Partition function of an Ising spin glass on the Möbius–Kantor graph

Spins σ = ±1 on sites a to p have H = −ΣJσσ′ over 24 bonds.
J = 1: af, bm, ch, ej, gl, ij, in, jk, kp, op
J = −1: ab, ap, bc, cd, de, do, ef, fg, gh, hi, kl, lm, mn, no
Bound ln Z at kT = 2.

Bounds are rounded outwards (lower ones down, upper ones up), and the gaps between them come from the printed numbers.

As a trial state, keep only the tree ab, af, ap, ch, do, ef, ej, gh, hi, in, kp, lm, mn, no, op. Correlations multiply along it, with t = tanh(1/2) = 0.4621, so the other bonds' J⟨σσ⟩ are: bc via aponih, −t⁷; bm via apon, t⁵; cd via hino, t⁵; de via opaf, t⁵; fg via aponih, −t⁷; gl via hinm, t⁵; ij via nopafe, −t⁷; jk via efap, t⁵; kl via ponm, t⁵. Gibbs–Bogoliubov adds (6t⁵ − 3t⁷)/T to 16 ln 2 + 15 ln cosh(1/2), so ln Z ≥ 12.948. Retuning the tree's correlations gives 12.963, with mn moving most, to −0.54.

If a random tree contains each bond with probability ρ, then H is the mean of tree models with couplings J/ρ, and convexity bounds ln Z from above. With the two trees
ap, bm, cd, ch, ef, ej, fg, gh, gl, ij, kl, kp, lm, mn, op
ab, af, ap, bc, ch, de, do, ej, fg, hi, in, jk, kl, mn, no
equally likely, ln Z ≤ 16 ln 2 + 9 ln cosh(1) + 6 ln cosh(1/2) ≤ 15.716. Over all 248,832 spanning trees, ρ is the effective resistance: 5/8 on every bond. That gives 15.452.

Any n sites can hold Σρ ≤ n − 1, and within that limit the best ρ evens out |J|/ρ. The densest part is the whole graph, with Σ|J| = 24 for 15 tree bonds. So ln Z ≤ 16 ln 2 + 15 ln cosh(4/5) ≤ 15.452, whatever the signs.

Splitting Z by the relative signs of some spins merges them into one, which feels the sum of their fields. Each line bounds one branch's ln Z with its own best ρ, after any constant ΣJσσ′/T among the merged spins.
a = c: field −2b − d + f + h − p; 15 ln 2 + ln cosh(1) + 13 ln cosh(11/13) ≤ 15.0168
a = −c: field d + f − h − p; 15 ln 2 + 13 ln cosh(21/26) + ln cosh(1/2) ≤ 14.3638
a = c = e: field −2b − 2d + h + j − p; 14 ln 2 + 2 ln cosh(1) + 10 ln cosh(17/20) + ln cosh(1/2) ≤ 13.9382
a = c = −e: field −2b + 2f + h − j − p; 14 ln 2 + 2 ln cosh(1) + 10 ln cosh(17/20) + ln cosh(1/2) ≤ 13.9382
a = −c = e: field −h + j − p; 14 ln 2 + 10 ln cosh(3/4) + 3 ln cosh(1/2) ≤ 12.6471
a = −c = −e: field 2d + 2f − h − j − p; 14 ln 2 + 2 ln cosh(1) + 10 ln cosh(17/20) + ln cosh(1/2) ≤ 13.9382
a = c = e = i: field −2b − 2d + 2j + n − p; 13 ln 2 + 3 ln cosh(1) + 6 ln cosh(11/12) + 3 ln cosh(1/2) ≤ 12.904
a = c = e = −i: field −2b − 2d + 2h − n − p; 13 ln 2 + 3 ln cosh(1) + 4 ln cosh(7/8) + 3 ln cosh(5/6) + 2 ln cosh(1/2) ≤ 12.861
a = c = −e = i: field −2b + 2f + n − p; 13 ln 2 + 2 ln cosh(1) + 7 ln cosh(11/14) + 3 ln cosh(1/2) ≤ 12.209
a = c = −e = −i: field −2b + 2f + 2h − 2j − n − p; 13 ln 2 + 5 ln cosh(1) + 6 ln cosh(11/12) + ln cosh(1/2) ≤ 13.531
a = −c = e = i: field −2h + 2j + n − p; 13 ln 2 + 2 ln cosh(1) + 7 ln cosh(11/14) + 3 ln cosh(1/2) ≤ 12.209
a = −c = e = −i: field −n − p; 13 ln 2 + 6 ln cosh(2/3) + 6 ln cosh(1/2) ≤ 10.977
a = −c = −e = i: field 2d + 2f − 2h + n − p; 13 ln 2 + 4 ln cosh(1) + 6 ln cosh(5/6) + 2 ln cosh(1/2) ≤ 12.866
a = −c = −e = −i: field 2d + 2f − 2j − n − p; 13 ln 2 + 3 ln cosh(1) + 4 ln cosh(7/8) + 3 ln cosh(5/6) + 2 ln cosh(1/2) ≤ 12.861
The table sums Z over these branches and those of further splits, giving each its own retuned tree for the lower bound. The spins are picked greedily for the upper bound, in an untimed search. Gaps are relative to ln Z − 16 ln 2, which by enumeration is 2.843.
spins merged | ln Z ≥ | ln Z ≤ | gap | time
ac | 13.091 | 15.436 | 82% | 0.2 s
ace | 13.329 | 15.125 | 63% | 0.3 s
acei | 13.556 | 14.835 | 45% | 0.5 s
aceio | 13.748 | 14.436 | 24% | 0.7 s
aceiog | 13.800 | 14.420 | 22% | 1 s
aceiogk | 13.892 | 14.122 | 8.1% | 1 s
aceiogkm | 13.932 | 13.933 | 0.035% | 0.5 s

Of 24 rings of 6 bonds, 14 are frustrated. Enumeration gives the levels −18 (×4), −16 (×40), −14 (×180), −12 (×544), … and ln Z = 13.933. Bethe's choice ρ = 1 gives 13.973, which the bounds already show to be too high. At other temperatures, without branching, ln Z is bounded as follows.
T | tree ≥ | exact | reweighted ≤
8 | 11.20 | 11.28 | 11.39
4 | 11.55 | 11.83 | 12.26
1 | 19.86 | 20.69 | 25.30
1/2 | 37.44 | 37.57 | 48.72